Two-sided bounds for a Dirac particle in a logarithmically softened charge

In the continuum in three dimensions (ħ = c = 1, unit mass), the radial Dirac equations are G′ + κG/r = (1 + E − V)F and F′ − κF/r = (1 − E + V)G, with V = −0.2 ln(1 + 1/r). Bound the lowest level above −1 for κ = −1 (1s1/2) and κ = −2 (2p3/2). Errors are relative to the binding energy 1 − E.

Bounds are rounded outwards (lower ones down, upper ones up). Errors come from the printed numbers.

Eliminating F shows that Q = ∫[(G′ + κG/r)²/(1 + E − V) + (1 − E + V)G²] dr vanishes on an eigenfunction. Its denominator is positive for E > −1, as V ≤ 0. Completing the square with any guess y(r) for −F/G gives Q ≥ ∫(1 + y²)(L − E)G² dr, where L = V + (1 − y² + y′ − 2κy/r)/(1 + y²). So E ≥ inf L. Since Q falls as E rises, any G with Q < 0 at a trial energy under 1 puts a level below it (Talman's minimax). Averages are taken in G². From a simple start, and with coefficients from convex optimization, each step adds the term that does best and can be rounded and proved in interval arithmetic, with near ties going to the shorter formula. A few of the others, picked by rank, are compared with it, using unrounded and uncertified optima. The tables give L at a few radii, the lower bound's error, and the time to round and prove it. Errors are measured from the middle of a validated node count's interval.

Take κ = −1 (1s1/2). As V ≥ −0.2/r, E ≥ √(1 − 0.2²) ≥ 0.9797 (29%).
1. With y = 0.086, L = V + (0.992604 + 0.172/r)/1.007396 ≥ 0.9829, tightest at r ≈ 5.8.
2. Adding 1/(1 + r) removes 98% of the error. That gain would be 83% as large with r/(1 + r²) and 53% with r/(5 + r). With y = 0.089 − 0.0639/(1 + r), y′ + 2y/r = 0.178/r − 0.0639(2 + r)/(r(1 + r)²) and L ≥ 0.984238, tightest at r ≈ 1.8 and 8.8.
3. Adding r/√(0.25 + r²) removes 68% of the error. That gain would be 96% as large with e^(−2r) and 7.3% with 1/(20 + r). With y = 0.0775 − 0.0639/(1 + r) + 0.011416r/√(0.25 + r²), y′ + 2y/r = 0.155/r − 0.0639(2 + r)/(r(1 + r)²) + 0.022832(3 + 8r²)/(1 + 4r²)^(3/2) and L ≥ 0.9842533, tightest at r ≈ 1.5 and 7.3.
4. Adding e^(−0.5r) removes 69% of the error. That gain would be 94% as large with r/(25 + r²) and 48% with r/(1 + r²). With y = 0.07778 − 0.06476/(1 + r) + 0.01123r/√(0.25 + r²) + 0.000525e^(−0.5r), y′ + 2y/r = 0.15556/r − 0.06476(2 + r)/(r(1 + r)²) + 0.02246(3 + 8r²)/(1 + 4r²)^(3/2) + 0.0002625(4/r − 1)e^(−0.5r) and L ≥ 0.9842582, tightest at r ≈ 2.0, 4.4 and 12.
A node count gives 0.98426043 < E < 0.98426044.
step | L(1) | L(4.1) | L(8.1) | L(14) | L(20) | error | time
1 | 1.0174 | 0.9833 | 0.9831 | 0.9837 | 0.9841 | 8.6% | 10 ms
2 | 0.984535 | 0.984250 | 0.984240 | 0.984243 | 0.984250 | 0.14% | 80 ms
3 | 0.9843085 | 0.9842606 | 0.9842536 | 0.9842622 | 0.9842710 | 0.045% | 0.1 s
4 | 0.9843346 | 0.9842583 | 0.9842586 | 0.9842585 | 0.9842602 | 0.014% | 0.4 s
G = r e^(−0.16r) has ⟨V⟩ ≈ −0.02841740 and ⟨0.16²/(1.984304 − V)⟩ ≈ 0.01272043, whose sum is below −0.015696, so E ≤ 0.984304 (0.28%). G = r^1.06 e^(−0.172r) has ⟨V⟩ ≈ −0.028867919 and ⟨(0.06/r − 0.172)²/(1.9842659 − V)⟩ ≈ 0.013133776, whose sum is below −0.0157341, so E ≤ 0.9842659 (0.035%). The Schrödinger equation gives about 0.9843295, rest mass included, which these bounds exclude even without the node count.

Take κ = −2 (2p3/2). As V ≥ −0.2/r, E ≥ √(1 − (0.2/2)²) ≥ 0.99498 (6.5%).
1. With y = 0.048, L = V + (0.997696 + 0.192/r)/1.002304 ≥ 0.995219, tightest at r ≈ 23.
2. Adding 1/(1 + r) removes 99% of the error. That gain would be 98% as large with r/(4 + r²). With y = 0.048612 − 0.03116/(1 + r), y′ + 4y/r = 0.194448/r − 0.03116(4 + 3r)/(r(1 + r)²) and L ≥ 0.99528488, tightest at r ≈ 16 and ∞.
3. Adding r/√(1 + r²) removes 95% of the error. That gain would be 88% as large with r/(2 + r). With y = 0.04378 − 0.031102/(1 + r) + 0.00482966r/√(1 + r²), y′ + 4y/r = 0.17512/r − 0.031102(4 + 3r)/(r(1 + r)²) + 0.00482966(5 + 4r²)/(1 + r²)^(3/2) and L ≥ 0.995285336, tightest at r ≈ 18.
A node count gives 0.9952853598 < E < 0.9952853599.
step | L(7) | L(15) | L(25) | L(38) | L(60) | error | time
1 | 0.996062 | 0.995265 | 0.995221 | 0.995249 | 0.995289 | 1.4% | 20 ms
2 | 0.99528996 | 0.99528489 | 0.99528500 | 0.99528507 | 0.99528507 | 0.010% | 0.1 s
3 | 0.995285681 | 0.995285338 | 0.995285337 | 0.995285337 | 0.995285337 | 0.00051% | 0.3 s
G = r² e^(−0.095r) has ⟨V⟩ ≈ −0.0092161966 and ⟨0.095²/(1.9952862 − V)⟩ ≈ 0.0045023926, whose sum is below −0.0047138, so E ≤ 0.9952862 (0.018%). G = r^2.05 e^(−0.097r) has ⟨V⟩ ≈ −0.00918368801 and ⟨(0.05/r − 0.097)²/(1.99528538 − V)⟩ ≈ 0.00446905900, whose sum is below −0.00471462, so E ≤ 0.99528538 (0.00043%).

Without the node counts, the best bounds above put E(−2) − E(−1) between 0.0110194 and 0.0110272.